A moment bootstrap for the Hubbard model on the dimerized chain at n = 7/8

Spin-½ electrons move on an infinite one-dimensional lattice with sites A and B in each cell. Each cell's bonds, with the far end's cell offset in brackets, are of two types:
  α (strong): A–B, with t = 1
  β (weak): B–A(1), with t = 0.5
Each site has two bonds.

  H = −Σ_bonds t T_ij + Σ_sites U d_i,

with T_ij = Σ_σ (c†_iσ c_jσ + h.c.), n_i = n_i↑ + n_i↓ and d_i = n_i↑ n_i↓. Here U = 4. There are n = 7/8 electrons per site, or 7/4 per cell, and e is the ground-state energy per site. Which families of operators raise the lower bound on e most?

Bounds on e are rounded outwards (lower ones down, upper ones up). Gaps and percentages come from the rounded bounds.

For any operators O_a, the matrix ⟨O_a† O_b⟩ is positive semidefinite. The expectation values (moments) of a ground state averaged over the symmetries of H obey this. So the least energy of all symmetric moments that do, and that have the given density, is a lower bound, which a sum of squares certifies. Sites are named by position, so B1 is site B of cell 1. The equation of motion
  [c↑(A1), H] = −0.5 c↑(B0) + 4 n↓(A1) c↑(A1) − c↑(B1)
suggests which O to try.

Positive density matrices on single bonds, kept throughout, give e ≥ −0.78959. At that optimum the amplitudes g = ⟨c†_i↑ c_j↑⟩ around a site have Σg² = 2 × 0.375² ≈ 0.281, above Pauli's limit ⟨n↑⟩(1 − ⟨n↑⟩) = 0.438 × 0.562 ≈ 0.246. Operators are taken from windows: those of radius 0 to 4, counted in bonds, around the sites B0 A1 hold 2, 4, 6, 8 and 10 sites. Taking as O every c_i and c†_i in the largest window gives −0.75129. That optimum has Σg² = 2 × 0.3165² ≈ 0.200. The site is empty, spin up, spin down or doubly occupied with probabilities 0.1746, 0.3879, 0.3879 and 0.0496, for which Cauchy–Schwarz allows 0.3879(√0.1746 + √0.0496)² ≈ 0.159, so no state has these moments. Adding b_iσ = (2n_i,−σ − 1)c_iσ gives −0.59021. With windows of radius 0, 1, 2, 3 and 4 this bound is −0.78959, −0.60270, −0.59659, −0.59045 and −0.59021.

Upper bounds come from trial states. Uncorrelated sites, filled at random so as to minimize just the on-site terms, have energy 0. A Hartree–Fock state in a quadrupled cell (local spins up to 0.42, a net spin of 0.05 per site, densities that differ by up to 0.40 on equivalent sites) gives e ≤ −0.37810. Matrix-product states of bond dimension 16, 40 and 100 give e ≤ −0.52673, −0.52807 and −0.52833. A gap is the distance from a lower bound to −0.52833, relative to the energy 0.52833 gained over the uncorrelated sites.

Each round now tries every remaining family and keeps the best. One-site operators fill the window of radius 4, and the others that of radius 3, which has 7 bonds. Here a pair i, j is a bond; l is two bonds from i; ñ_i = n_i − 1; S is the spin. Adjoints and all spin components are included. The 4-site ρ is the density matrix of the sites A0 B0 A1 B1. A ground state also has ⟨[H, O]⟩ = 0, which is tried for number-conserving O of low degree whose equation needs no new moments. Each entry is the rise of the rounded lower bound, in percent of the distance 0.06188 from −0.59021 to the upper bound, and 0 stands for anything under 0.05.
family | new moments at first | round 1 | round 2 | round 3 | round 4 | round 5 | round 6
{n_i, n_i², S_i, c†_i c_j} | 118 | 3.3 | 0 | 0 | 0 | 0 | 0
{c_i c_i, c_i c_j} | 40 | 0 | 0 | 0 | 0 | 0 | 0
ñ_i c_j | 79 | 12.3 | 1.7 | 1.7 | 1.1 | 1.4 | 1.3
S_i c_j | 102 | 37.2 | 5.3 | kept | kept | kept | kept
c†_i c_j c_j | 78 | 7.2 | 2.2 | 2.0 | 1.9 | 1.5 | kept
S_i S_j | 23 | 0 | 0 | 0 | 0 | 0 | 0
ñ_i ñ_j | 9 | 0 | 0 | 0 | 0 | 0 | 0
{c†_i b_j, b†_i b_j} | 207 | 0.1 | 0 | 0 | 0 | 0 | 0
S_i b_j | 102 | 12.9 | 2.7 | 4.1 | kept | kept | kept
ñ_i b_j | 79 | 19.1 | 0.4 | 0.5 | 0.9 | 1.1 | 0.4
S_i c_l | 93 | 18.6 | 3.7 | 3.1 | 3.8 | kept | kept
4-site ρ | 483 | 66.1 | kept | kept | kept | kept | kept
⟨[H, O]⟩ = 0 | 0 | 0.2 | 2.0 | 1.8 | 1.1 | 0.5 | 0.4
Once 4-site ρ is in, the gain from ⟨[H, O]⟩ = 0 grows from 0.2% to 2.0%. Most of what S_i c_j offered in round 1 is also supplied by 4-site ρ. Most of what ñ_i b_j offered in round 1 is also supplied by 4-site ρ.

In the ladder each row adds to those above it. The last columns are some uncertified means at one optimum. Sums and limits use their unrounded values.
added | moments | largest matrix | seconds for this solve alone | lower bound | gap | d_i | T_ij on α | T_ij on β | S_i·S_j on α | S_i·S_j on β | Σg² | its Cauchy–Schwarz limit
bonds only | 18 | 4 | <0.1 | −0.78959 | 49% | 0.084 | 1.498 | 1.498 | −0.437 | −0.437 | 0.281 | 0.197
c_i | 29 | 10 | <0.1 | −0.75129 | 42% | 0.050 | 1.266 | 1.266 | −0.488 | −0.488 | 0.200 | 0.159
b_i | 55 | 20 | <0.1 | −0.59021 | 12% | 0.054 | 1.211 | 0.803 | −0.470 | −0.403 | 0.132 | 0.165
4-site ρ | 538 | 36 | 1 | −0.54932 | 4.0% | 0.062 | 1.252 | 0.678 | −0.413 | −0.152 | 0.127 | 0.174
S_i c_j | 618 | 36 | 0.8 | −0.54607 | 3.4% | 0.061 | 1.249 | 0.668 | −0.408 | −0.144 | 0.125 | 0.174
S_i b_j | 762 | 48 | 1 | −0.54353 | 2.9% | 0.062 | 1.254 | 0.654 | −0.411 | −0.138 | 0.125 | 0.174
S_i c_l | 951 | 60 | 2 | −0.54118 | 2.4% | 0.061 | 1.254 | 0.636 | −0.412 | −0.129 | 0.124 | 0.173
c†_i c_j c_j | 1104 | 74 | 3 | −0.54027 | 2.3% | 0.061 | 1.255 | 0.631 | −0.414 | −0.128 | 0.123 | 0.173
ñ_i c_j | 1290 | 88 | 2 | −0.53947 | 2.1% | 0.061 | 1.256 | 0.623 | −0.416 | −0.124 | 0.123 | 0.173
all the others at once | 2143 | 102 | 8 | −0.53849 | 1.9% | 0.062 | 1.265 | 0.614 | −0.419 | −0.113 | 0.124 | 0.174
A spin with two neighbours has Σ_j S_i·S_j ≥ −1. In the row 'b_i', a site holds a spin with probability 0.767, which allows −0.767, yet the sum is −0.873. The later rows respect this to 0.01.

From the bound −0.53947 after round 6, leaving out S_i c_j costs 0.00416; 4-site ρ costs 0.00372; c_i costs 0.00362; S_i b_j costs 0.00257; S_i c_l costs 0.00203; b_i costs 0.00175; c†_i c_j c_j costs 0.00087; ñ_i c_j costs 0.00080.

The gap 0.01016 of the best bound splits among the terms of H by the difference of their uncertified means:
term | coefficient per site | mean in the bound | in the best trial state | part of the gap
d_i | 4 | 0.06190 | 0.06154 | −0.0014
T_ij on α bonds | −0.5 | 1.26503 | 1.27427 | −0.0046
T_ij on β bonds | −0.25 | 0.61422 | 0.54952 | 0.0162

Result: −0.53849 ≤ e ≤ −0.52833, a gap of 1.9%. The best mean-field energy found, −0.37810, is too high by 0.15023 to 0.16039.